9 repelling beads joined by 11 springs

Classical beads a to i move in three dimensions. Each of the springs ab, bc, bf, bi, cd, cg, de, ef, fg, gh, gi has the energy r²/2, and each of the 36 pairs of beads adds −ln r, r being their distance. Springs can cross. Enclose the lowest energy E₀.

Bounds are rounded outwards (lower ones down, upper ones up), the best c down, and energies in other dimensions up. Gaps come from the printed bounds.

For any w > 0, −ln r ≥ m(w) − wr²/2 with m = (1 + ln w)/2, and equality at w = 1/r². Giving each pair a weight w leaves Σ m(w) plus a quadratic form in the positions, with the matrix Ω = L − L(w), where L is the springs' graph Laplacian and L(w) that of the weights. So Ω ⪰ 0 proves E₀ ≥ Σ m(w).

Equal weights. The degrees are 1, 4, 3, 2, 2, 3, 4, 1, 2, and det(λ − L) = λ(λ − 2)(λ − 4)(λ² − 5λ + 3)(λ⁴ − 11λ³ + 37λ² − 46λ + 18). Its lowest nonzero root, 0.6972, must cover the eigenvalue 9w of L(w), so w = 0.07746 (rounded down) and E₀ ≥ −28.05.

Paths. There are 11, 16, 8, 1 pairs at graph distances D = 1, 2, 3, 4. Try w = c/D². By Cauchy–Schwarz a pair's r² is at most D times the sum of r² along a shortest path, so it loads each spring there by c/D, shared equally among such paths. The loads, divided by c, are
ab gh: 1 + 3/2 + 3/3 + 1/4 = 3.75
cd ef: 1 + 3/2 + 3/3 = 3.5
bc bf cg fg: 1 + (10/3)/2 + (13/6)/3 + (1/3)/4 = 3.4722
bi gi: 1 + (7/3)/2 + (5/3)/3 + (1/3)/4 = 2.8056
de: 1 + 2/2 = 2
Loads up to 1 keep Ω ⪰ 0, so c ≈ 0.2667. The unrounded c gives m ≈ −0.1609, −0.8540, −1.2595, −1.5472 and E₀ ≥ −27.06. Testing Ω directly allows c = 0.3479, for −22.28.

Free weights. E is convex in the Gram matrix of the beads, so its minimum in 8 dimensions is easy to find, and its unrounded distances give the best w, here rounded down.
pairs | D | r | w | m
ab gh | 1 | 2.031 | 0.242 | −0.2094
bc bf cg fg | 1 | 1.848 | 0.292 | −0.1155
bi gi | 1 | 1.566 | 0.407 | 0.0505
cd ef | 1 | 1.939 | 0.265 | −0.1640
de | 1 | 1.292 | 0.599 | 0.2438
ac af ch fh | 2 | 3.719 | 0.0723 | −0.8135
ai hi | 2 | 2.985 | 0.112 | −0.5946
bd be dg eg | 2 | 3.445 | 0.0842 | −0.7373
bg | 2 | 2.258 | 0.196 | −0.3148
ce df | 2 | 2.389 | 0.175 | −0.3715
cf | 2 | 1.505 | 0.441 | 0.0906
ci fi | 2 | 2.457 | 0.165 | −0.4009
ad ae dh eh | 3 | 5.056 | 0.0391 | −1.1208
ag bh | 3 | 4.191 | 0.0569 | −0.9332
di ei | 3 | 4.324 | 0.0534 | −0.9650
ah | 4 | 5.951 | 0.0282 | −1.2842
Ω has the diagonal 0.338, 2.346, 1.225, 0.661, 0.661, 1.225, 2.346, 0.338, 0.525, and exact elimination finds only the positive pivots 0.338, 0.646, 0.749, 0.133, 0.174, 0.009, 0.03, 0.002. So E₀ ≥ −19.590. Weights of 14 digits (<0.01 s) give −19.562357, and with the best of 150 descents in 3D,
−19.562357 ≤ E₀ ≤ −19.562356.

Relative to the spring energy, which the virial theorem fixes at 18, the gap is 47% with equal weights, 42% with paths, 15% with the best c and under 0.0001% with free weights. The relaxed optimum spans 3 dimensions (numerically), with Σx² = 22.0, 20.3, 1.97 along its principal axes. The best energies found in 1D (−12.5251) and in 2D (−19.2316) obey the same bound.